Young-diagram inequalities for the SU(4) trimerized chain

For each n ∈ ℤ, the sites aₙ, bₙ and cₙ have four states (colours), P swaps two sites, and

H = Σₙ [2 [P(aₙ, bₙ) + P(bₙ, cₙ)] − P(cₙ, aₙ₊₁)].

Bound the ground-state energy per cell, e, in exact rationals.

Bounds and percentage ranges are rounded outwards (lower ends down, upper ends up), but values after ≈ are rounded to the nearest. The gap and percentages come from the printed bounds.

Averaged over n, let x = ⟨P(aₙ, bₙ) + P(bₙ, cₙ)⟩/2 and y = ⟨P(cₙ, aₙ₊₁)⟩, so that e = 4x − y. A block here is two groups of sites, with one coupling inside each and one between them. The sum P(A) of all swaps in a group equals Σ(column − row) over the boxes of its Young diagram, which has at most four rows and is written by row lengths. The swaps across are P(A; B) = P(A ∪ B) − P(A) − P(B), and α⊗β → γ gives the diagrams of A, B and A ∪ B. A block's lowest level, averaged over its images under the lattice's symmetries, is a linear inequality on the means, and a linear program combines these.

Single bonds give x ≥ −1 and y ≤ 1, so e ≥ −4 − 1 = −5. Such blocks of three, four, five or six gain nothing in x and y alone.

All two-group blocks of up to six among seven consecutive sites (ordered a₁, b₁, c₁, a₂, …), with 12 unknowns, stay at −5.

From above, take products of antisymmetrized blocks. A swap is −1 inside one, and between blocks its mean is the chance of equal colours. Periods of 1, 2, 3 and 4 cells were searched.
- Single sites, repeated every cell: give colour 1 to a₁, c₁ and colour 2 to b₁. Then x = 0 and y = 1, so e ≤ −1.
- Pairs, repeated every two cells: antisymmetrize a₁b₁ in colours {1, 2} and b₂c₂ in colours {1, 2}; give colour 3 to c₁, a₂. Then x = (−2×1 + 2×0)/4 = −1/2 and y = (1 + 1/2)/2 = 3/4, so e ≤ −11/4 = −2.75.
- Up to four sites, repeated every cell: antisymmetrize a₁b₁c₁ in colours {1, 2, 3}. Then x = −1 and y = 1/3, so e ≤ −13/3 ≈ −4.3333.

Numerically, weighted clusters of 8 sites certify e ≥ −4.4843 (5 s for the best cluster tried), and a matrix-product state of bond dimension 32 certifies e ≤ −4.4786 (4 s). The gap between the rational bounds −5 and −13/3 is 0.667, about 13% of the best upper bound's depth below the infinite-temperature energy of 0.75. By the numerical bounds, the rational lower bound's own error is 77 to 79% of that gap.

The matrix-product state has x = −0.970 and y = 0.599 (uncertified). Its excess over −5 is the sum of each inequality's slack times its multiplier:

inequality | slack | multiplier | product
x ≥ −1 | 0.030 | 4 | 0.120
y ≤ 1 | 0.401 | 1 | 0.401

These products, from the rounded means, add up to 0.521.